How much charge puts NeH¹⁰⁺'s 4fφ level at −3.125?

An electron in ℝ³ has H = −½Δ − λ(10/r_A + 1/r_B) in atomic units, with A and B fixed 0.6 apart. 4fφ is the lowest level with axial angular momentum 3. We enclose the coupling λ at which its energy is −3.125.

Bounds are rounded outwards (lower ones down, upper ones up), and the denominator ⟨P·WP⟩ is rounded down. Gaps come from the printed bounds.

Put ξ = (r_A+r_B)/0.6, η = (r_B−r_A)/0.6 and ψ = (x+iy)³e^(−0.75ξ)P(ξ,η), with AB along z. Times 2r_Ar_B, the equation becomes LP = λWP, with W = 6.6ξ + 5.4η ≥ 1.2 and
LP = −(ξ²−1)(P_ξξ − 1.5P_ξ) − 8ξ(P_ξ − 0.75P) − (1−η²)(P_ηη − 0.5625P) + 8ηP_η.
L is symmetric for the weight [(ξ²−1)(1−η²)]³e^(−1.5ξ), under which ξ and η are independent, with ⟨ξ⟩ = 2147/435, ⟨ξ²⟩ = 35657/1305, ⟨η²⟩ = 1/9, ⟨η⁴⟩ = 1/33, ⟨η⁶⟩ = 5/429, ⟨η⁸⟩ = 7/1287 and ⟨η¹⁰⟩ = 7/2431.

λ is the lowest eigenvalue of this problem, and Temple's bound needs a floor ρ under the second. The values of 1/λ are the eigenvalues of the attraction relative to −½Δ + 3.125. For one charge Z they are (2/5)Z times 1/4 (once), 1/5, 1/6, …, from hydrogen's levels at m = 3. By Weyl's inequality, the sum's second is at most A's second plus B's first. So 1/λ₂ ≤ (4)(1/5) + (2/5)(1/4), and ρ = 10/9 will do. Adding the two top ones already gives λ ≥ 10/11.

L acts as
L(1) = 0.5625 + 6ξ − 0.5625η²,
L(η) = 8.5625η + 6ξη − 0.5625η³,
L(η²) = −2 + 18.5625η² + 6ξη² − 0.5625η⁴,
L(η³) = −6η + 30.5625η³ + 6ξη³ − 0.5625η⁵,
so P = 15 + 9η + 3η² + η³ has LP = 2.4375 + 90ξ + 71.0625η + 54ξη + 47.25η² + 18ξη² + 25.5η³ + 6ξη³ − 1.6875η⁴ − 0.5625η⁵ and WP = 99ξ + 81η + 59.4ξη + 48.6η² + 19.8ξη² + 16.2η³ + 6.6ξη³ + 5.4η⁴.
Then ⟨P·LP⟩/⟨P·WP⟩ ≈ 7450.340/8151.497, the mean, is between 0.91398 and 0.91399, so λ ≤ 0.91399. The residual f = LP − 0.91WP is
2.4375 − 0.09ξ − 2.6475η − 0.054ξη + 3.024η² − 0.018ξη² + 10.758η³ − 0.006ξη³ − 6.6015η⁴ − 0.5625η⁵.
Averaged over η, f² is about 7.024 − 0.4767ξ + 0.008814ξ², and its exact coefficients give ⟨f²⟩ ≤ 4.92. The variance is at most ⟨f²/W⟩/⟨P·WP⟩, and W ≥ 1.2 puts that under 4.92/(1.2×8151.497) ≤ 0.000503. Temple's bound, mean − variance/(ρ − mean), is λ ≥ 0.91398 − 0.000503/(10/9 − 0.91399) ≥ 0.9114.

Goerisch's device recovers what W ≥ 1.2 wastes: for any polynomial w, ⟨f²/W⟩ ≤ 2⟨fw⟩ − ⟨Ww²⟩ + ⟨(f−Ww)²⟩/1.2. From 4.10 at w = 0, the best w of degrees (0,1) in ξ and η gives 1.07 (λ ≥ 0.91331), (1,2) gives 0.601 (λ ≥ 0.91360), (1,4) gives 0.297 (λ ≥ 0.91379), (2,6) gives 0.210 (λ ≥ 0.91384) and (4,8) gives 0.184 (λ ≥ 0.91386).

At w = 0, dropping any term but the 15 from 15 + 9η + 3η² + η³ leaves [0.522, 0.925] without 9η, [0.880, 0.915] without 3η² and [0.9102, 0.9141] without η³.

Lehmann's method maximizes Temple's bound over all P of given degrees in ξ and η, still with ρ = 10/9. The small w has the same degrees as P, and the large w, which the gap refers to, one more in ξ and two more in η. Each row raises whichever degree turns out to help more.
degrees | λ ≥ (small w) | λ ≥ (large w) | λ ≤ | gap/λ | time
(0,0) | 0.542 | 0.899 | 0.925 | 2.8% | 1 ms
(0,1) | 0.8969 | 0.9128 | 0.9144 | 0.18% | 2 ms
(0,2) | 0.91306 | 0.91386 | 0.91399 | 0.014% | 3 ms
(1,2) | 0.913711 | 0.913927 | 0.913974 | 0.0051% | 9 ms
(1,3) | 0.913906 | 0.913951 | 0.913969 | 0.0020% | 10 ms
(2,3) | 0.9139490 | 0.9139625 | 0.9139672 | 0.00051% | 30 ms
(3,3) | 0.9139585 | 0.9139653 | 0.9139671 | 0.00020% | 50 ms
(4,3) | 0.91396099 | 0.91396621 | 0.91396705 | 9.2×10⁻⁵% | 90 ms
(4,4) | 0.91396581 | 0.91396654 | 0.91396700 | 5.0×10⁻⁵% | 0.1 s

By scaling, charges 10 and 1 at the distance 0.6λ have the energy (−3.125)/λ². By the virial theorem, distance times energy falls as they part, so NeH¹⁰⁺ at 0.6 has 4fφ below (−3.125)/0.913967 ≤ −3.419.